Interstitial ordering on the triangular lattice, with V₁, V₂, V₃ and W

The infinite triangular lattice consists of the integer points (x, y), with metric R² = x² + xy + y². Each site has an occupation n = 0 or 1, and H = Σ V nᵢnⱼ + Σ W nᵢnⱼnₖ, counting each pair once, with couplings labelled by symmetry class. The particles model guest atoms in one gallery of a layered host, ignoring any lower symmetry of the host. W acts on every image of the triangle (0,0), (1,0), (1,1) (6 per site).

class | R² | example | pairs per site
1 | 1 | (0,0) to (1,0) | 3
2 | 3 | (0,0) to (1,1) | 3
3 | 4 | (0,0) to (2,0) | 3

Bound the least energy per site E₀ at each filling θ from 0 to 1/2, for (V₁, V₂, V₃, W) = (5, 2, 1, 1) and (8, 1, 2, 1).

With spatial averages θ = ⟨n⟩, P = ⟨nᵢnⱼ⟩ and T = ⟨nᵢnⱼnₖ⟩, the energy per site is E = 3V₁P₁ + 3V₂P₂ + 3V₃P₃ + 6WT. An inequality that holds in every state of a small cluster can be averaged over all the cluster's symmetry images. That makes it a linear constraint on these moments in any configuration, periodic or not. Below, a, b, c, … are the values on a cluster's sites, in order, and brackets give the classes of their pairs. Coexisting domains of two structures attain the chord between their points (θ, E). Kanamori's method proves a chord to be E₀ by writing E minus the chord as a sum of nonnegative terms.

For (5, 2, 1, 1), E = 15P₁ + 6P₂ + 3P₃ + 6T. A search of periodic cells suggests these structures, with moments (θ, P₁, P₂, P₃, T):
I: the empty lattice; (0, 0, 0, 0, 0); E = 0
II: particles only where 2x − y ≡ 0 mod 7 (7-site √7×√7 cell); (1/7, 0, 0, 0, 0); E = 0
III: particles only at (0,0), with periods (2,0), (0,2) (4-site 2×2 cell); (1/4, 0, 0, 1/4, 0); E = 3/4
IV: particles only where 2x − y ≡ 0, 3 mod 7 (7-site √7×√7 cell); (2/7, 1/21, 1/21, 1/21, 0); E = 8/7
V: particles only at (0,0), (3,0), (1,1), (1,2), (3,2), (2,3), with periods (4,0), (0,4) (16-site 4×4 cell); (3/8, 1/16, 3/16, 1/8, 0); E = 39/16
VI: particles only where 2x − y ≡ 0, 1, 5 mod 7 (7-site √7×√7 cell); (3/7, 1/7, 1/7, 1/7, 0); E = 24/7
VII: particles only where y ≡ 0 mod 2 (2-site cell); (1/2, 1/6, 1/6, 1/2, 0); E = 5

Chord I–II is exact, as E = 15P₁ + 6P₂ + 3P₃ + 6T ≥ 0.
On the centred hexagon a (1,0), b (2,0), c (0,1), d (1,1), e (2,1), f (0,2), g (1,2) [ab, ac, ad, bd, be, cd, cf, de, df, dg, eg, fg in class 1; ae, af, bc, bg, cg, ef in 2; ag, bf, ce in 3], the integer N = a+b+c+d+e+f+g has ⟨N⟩ = 7θ and ⟨N²⟩ = 7θ + 24P₁ + 12P₂ + 6P₃, so (N−1)(N−2) ≥ 0 gives L₁ = 1 − 7θ + 12P₁ + 6P₂ + 3P₃ ≥ 0.
Chord II–III is exact, as E − (7θ − 1) = L₁ + 3P₁ + 6T ≥ 0.
On the sites of L₁, N = a+b+c+2d+e+f+g has ⟨N⟩ = 8θ and ⟨N²⟩ = 10θ + 36P₁ + 12P₂ + 6P₃, so (N−2)(N−3) ≥ 0 gives L₂ = 1 − 5θ + 6P₁ + 2P₂ + P₃ ≥ 0.
Chord III–IV is exact, as E − (11θ − 2) = (1/2)L₁ + (3/2)L₂ + 6T ≥ 0.
On the sites of L₁, N = a+b+c+d+e+f+g has ⟨N⟩ = 7θ and ⟨N²⟩ = 7θ + 24P₁ + 12P₂ + 6P₃, so (N−2)(N−3) ≥ 0 gives L₃ = 3 − 14θ + 12P₁ + 6P₂ + 3P₃ ≥ 0.
Chord IV–V is exact, as E − ((29/2)θ − 3) = (3/2)L₂ + (1/2)L₃ + 6T ≥ 0.
On the sites of L₁, N = a+b+c+2d+e+f+g has ⟨N⟩ = 8θ and ⟨N²⟩ = 10θ + 36P₁ + 12P₂ + 6P₃, so (N−3)(N−4) ≥ 0 gives L₄ = 6 − 23θ + 18P₁ + 6P₂ + 3P₃ ≥ 0.
Chord V–VI is exact, as E − ((37/2)θ − 9/2) = (1/2)L₃ + (1/2)L₄ + 6T ≥ 0.
On the centred triangle a (1,−1), b (−1,0), c (0,0), d (0,1) [ac, bc, cd in class 1; abc, acd, bcd in T], L₅ = ⟨abcd + c(1−a)(1−b)(1−d)⟩ = θ − 3P₁ + 3T ≥ 0.
Chord VI–VII is exact, as E − (22θ − 6) = L₄ + L₅ + 3T ≥ 0.

So at chemical potential μ the ground state has θ = 1/7 for 0 < μ < 7, θ = 1/4 for 7 < μ < 11, θ = 2/7 for 11 < μ < 29/2, θ = 3/8 for 29/2 < μ < 37/2 and θ = 3/7 for 37/2 < μ < 22. A linear program at fixed θ also bounds E₀, starting from the range that the one-site moment leaves each term alone (Fréchet's inequalities). The table gives its bound at the θ of II, III, IV, V, VI and VII as larger clusters are admitted, and the worst gap there, relative to the 7/4 by which VII beats a random arrangement with the same θ, which has E = 27/4.

θ | 1/7 | 1/4 | 2/7 | 3/8 | 3/7 | 1/2 | gap
each term alone (Fréchet) | 0 | 0 | 0 | 0 | 0 | 0 | 286%
plus L on ≤ 4 sites | 0 | 0 | 0 | 0 | 0 | 0 | 286%
plus L on ≤ 7 sites | 0 | 3/4 | 8/7 | 39/16 | 24/7 | 5 | 0

For (8, 1, 2, 1), E = 24P₁ + 3P₂ + 6P₃ + 6T. The candidates are:
I: θ = 0, E = 0
II: θ = 1/7, E = 0
VIII: particles only where x − y ≡ 0 mod 5 (5-site cell); (1/5, 0, 1/15, 0, 0); E = 1/5
IX: particles only where x − y ≡ 0 mod 3 (3-site √3×√3 cell); (1/3, 0, 1/3, 0, 0); E = 1
X: particles only where x − y ≡ 0, 1 mod 4 (4-site cell); (1/2, 1/6, 1/3, 1/6, 1/12); E = 13/2

Chord I–II is exact, as E = 24P₁ + 3P₂ + 6P₃ + 6T ≥ 0.
Chord II–VIII is exact, as E − ((7/2)θ − 1/2) = (1/2)L₁ + 18P₁ + (9/2)P₃ + 6T ≥ 0.
On a (0,0), b (1,0), c (2,0), d (0,1), e (1,1), f (0,2) [ab, ad, bc, bd, be, ce, de, df, ef in 1; ae, bf, cd in 2; ac, af, cf in 3], N = a+b+c+d+e+f has ⟨N⟩ = 6θ and ⟨N²⟩ = 6θ + 18P₁ + 6P₂ + 6P₃, so (N−1)(N−2) ≥ 0 gives L₆ = 1 − 6θ + 9P₁ + 3P₂ + 3P₃ ≥ 0.
Chord VIII–IX is exact, as E − (6θ − 1) = L₆ + 15P₁ + 3P₃ + 6T ≥ 0.
On (0,0), (1,0), (0,1) [all pairs in class 1], (a+b+c−1)(a+b+c−2) ≥ 0 gives L₇ = 1 − 3θ + 3P₁ ≥ 0.
On the rhombus a (0,0), b (1,0), c (0,1), d (1,1) [bc in 1; ad in 2; abd, acd in T], L₈ = ⟨abcd + a(1−b)(1−c)(1−d) + (1−a)(1−b)(1−c)⟩ = 1 − 2θ + P₁ − P₂ + 2T ≥ 0.
On the sites of L₆, N = a+b+c+d+e+f has ⟨N⟩ = 6θ and ⟨N²⟩ = 6θ + 18P₁ + 6P₂ + 6P₃, so (N−2)(N−3) ≥ 0 gives L₉ = 1 − 4θ + 3P₁ + P₂ + P₃ ≥ 0.
Chord IX–X is exact, as E − (33θ − 10) = L₇ + 3L₈ + 6L₉ ≥ 0.
So θ = 1/7 for 0 < μ < 7/2, θ = 1/5 for 7/2 < μ < 6 and θ = 1/3 for 6 < μ < 33.

The searches whose results were kept took 0.2 s, with candidate clusters and inequalities already listed.